Quantum bond vibrations in a C₁₆H₁₂ skeleton with one five-membered ring and two six-membered rings

In a Su–Schrieffer–Heeger model without Coulomb terms, 16 π electrons in all, each of spin ½, move on 16 carbon atoms, bonded along 1–2–3–4–5–6–7–8–9–10–5, 2–16–6, 8–11–12–13–14–15–11. The one-electron matrix h has −t on each of the 18 bonds, and each t is the coordinate of its own untruncated oscillator, with the potential (t − 1)²/κ and the quantum ω. In units of an unstrained bond's hopping, κ = 1 and ω = 0.05. Enclose the ground energy E, counted from the free oscillators' zero-point energy.

Bounds are rounded outwards (lower ones down, upper ones up), and both terms of a bond's energy are rounded so as to lower it. The tables' gaps come from the printed numbers.

At t = 1, det(x + h) = x(x² + x − 1)(x¹³ − x¹² − 16x¹¹ + 15x¹⁰ + 97x⁹ − 84x⁸ − 282x⁷ + 222x⁶ + 410x⁵ − 288x⁴ − 278x³ + 170x² + 66x − 34). The occupied Hückel levels are −2.402, −2.140, −1.726, −1.367, −1.186, −0.793, −0.618, −0.419, which before rounding give −21.303. A Lewis structure that doubles 2–16, 4–5, 6–7, 8–11, 9–10, 12–13, 14–15, at t = 2, gives E ≤ −7·3 = −21.

At any geometry the electrons' energy is at least −tr|X|, with X = h − μ, and tr|X| ≤ tr(A + XA⁻¹X)/2 for every matrix A > 0. That is quadratic in the t's, so H lies above a set of softened harmonic oscillators. For μ = 0 and a diagonal A, each atom adds −A/2. A bond gains −ct², with c the mean of 1/A on its two atoms, and its ground energy is −c/(1 − κc) + (ω/2)(√(1 − κc) − 1).
A = 2.5, as in McClelland's bound, gives E ≥ −16·1.25 − 18(0.6667 + 0.0057) = −32.1032. Better, take A = 1.8 on the one atom with one bond, 2.4 on the ten atoms with two bonds and 2.8 on the five atoms with three bonds:
one bond of type 1–3: c = 115/252, 1 − κc = 137/252, energy −0.8395 − 0.0066
five bonds of type 2–2: c = 5/12, 1 − κc = 7/12, energy −0.7143 − 0.006
ten bonds of type 2–3: c = 65/168, 1 − κc = 103/168, energy −0.6311 − 0.0055
two bonds of type 3–3: c = 5/14, 1 − κc = 9/14, energy −0.5556 − 0.005
So E ≥ −(1·1.8 + 10·2.4 + 5·2.8)/2 − 1·0.8461 − 5·0.7203 − 10·0.6366 − 2·0.5606 = −31.8348.

From above, relaxing the bonds to t = 1 + κp, with p the bond order, moves the levels to −3.76, −3.39, −2.79, −2.20, −1.85, −1.39, −1.05, −0.75, at an elastic cost of 6.532. From the unrounded levels, that determinant gives E ≤ −27.791, and mixing in states with one phonon and one electron–hole pair gives E ≤ −27.829 (50 ms). The unrounded levels' HOMO–LUMO gap goes from 0.419 to 0.745. The tables give upper minus lower bound relative to the upper bound's gain over Hückel, here 6.526. The choice A = |X|, with μ at the Fermi level, makes the inequality exact at one geometry. At the relaxed one its diagonal is 1.39, 2.60, 2.09, 2.19, 2.39, 2.53, 2.01, 2.47, 2.11, 2.17, 2.31, 2.02, 2.06, 2.06, 2.02, 1.88. The first two rows are worked above, and the last bound is a separate certificate with a full matrix A.
A | E ≥ | gap
a number | −32.1032 | 65%
by number of bonds | −31.8348 | 61%
|X| with every t ≈ 1.59 | no bound: the oscillators are unstable | undefined
|X| at the relaxed geometry | no bound: the oscillators are unstable | undefined
optimized (0.6 s) | −28.062 | 3.6%

The optimized A leaves frequencies of 0.06 to 0.79 times ω. Against the determinant it loses 0.271, 25% of that in the potential's minimum and 75% in zero-point energy, while the phonon admixture gains 0.038. Uncertified:
bonds | Hückel p | relaxed t | mean t in the lower bound
1–2 | 0.65 | 1.71 | 1.69
2–3 | 0.48 | 1.41 | 1.41
2–16 | 0.55 | 1.53 | 1.53
3–4 | 0.77 | 1.82 | 1.81
4–5 | 0.52 | 1.47 | 1.48
5–6 | 0.49 | 1.51 | 1.51
5–10 | 0.57 | 1.57 | 1.56
6–7 | 0.55 | 1.52 | 1.53
6–16 | 0.59 | 1.61 | 1.59
7–8 | 0.66 | 1.71 | 1.69
8–9 | 0.56 | 1.53 | 1.52
8–11 | 0.39 | 1.33 | 1.36
9–10 | 0.72 | 1.74 | 1.74
11–12, 11–15 | 0.59 | 1.60 | 1.57
12–13, 14–15 | 0.67 | 1.67 | 1.68
13–14 | 0.63 | 1.62 | 1.57

one change | range of relaxed t | E ≥, relaxed A | E ≥, optimized A | E ≤ | gap
ω = 0.03 | as above | unstable | −27.981 | −27.814 | 2.6%
ω = 0.3 | as above | unstable | −28.970 | −27.995 | 15%
ω = 0.5 | as above | unstable | −29.605 | −28.105 | 22%
ω = 1 | as above | unstable | −31.026 | −28.326 | 38%
κ = 0.1 | 1.04 to 1.08 | −21.976 | −21.975 | −21.953 | 3.4%
κ = 0.2 | 1.08 to 1.16 | −22.648 | −22.647 | −22.604 | 3.3%
κ = 0.3 | 1.11 to 1.24 | −23.320 | −23.318 | −23.255 | 3.2%
κ = 1.2 | 1.38 to 2.00 | unstable | −29.456 | −29.142 | 4.0%
κ = 1.5 | 1.45 to 2.26 | unstable | −31.576 | −31.115 | 4.7%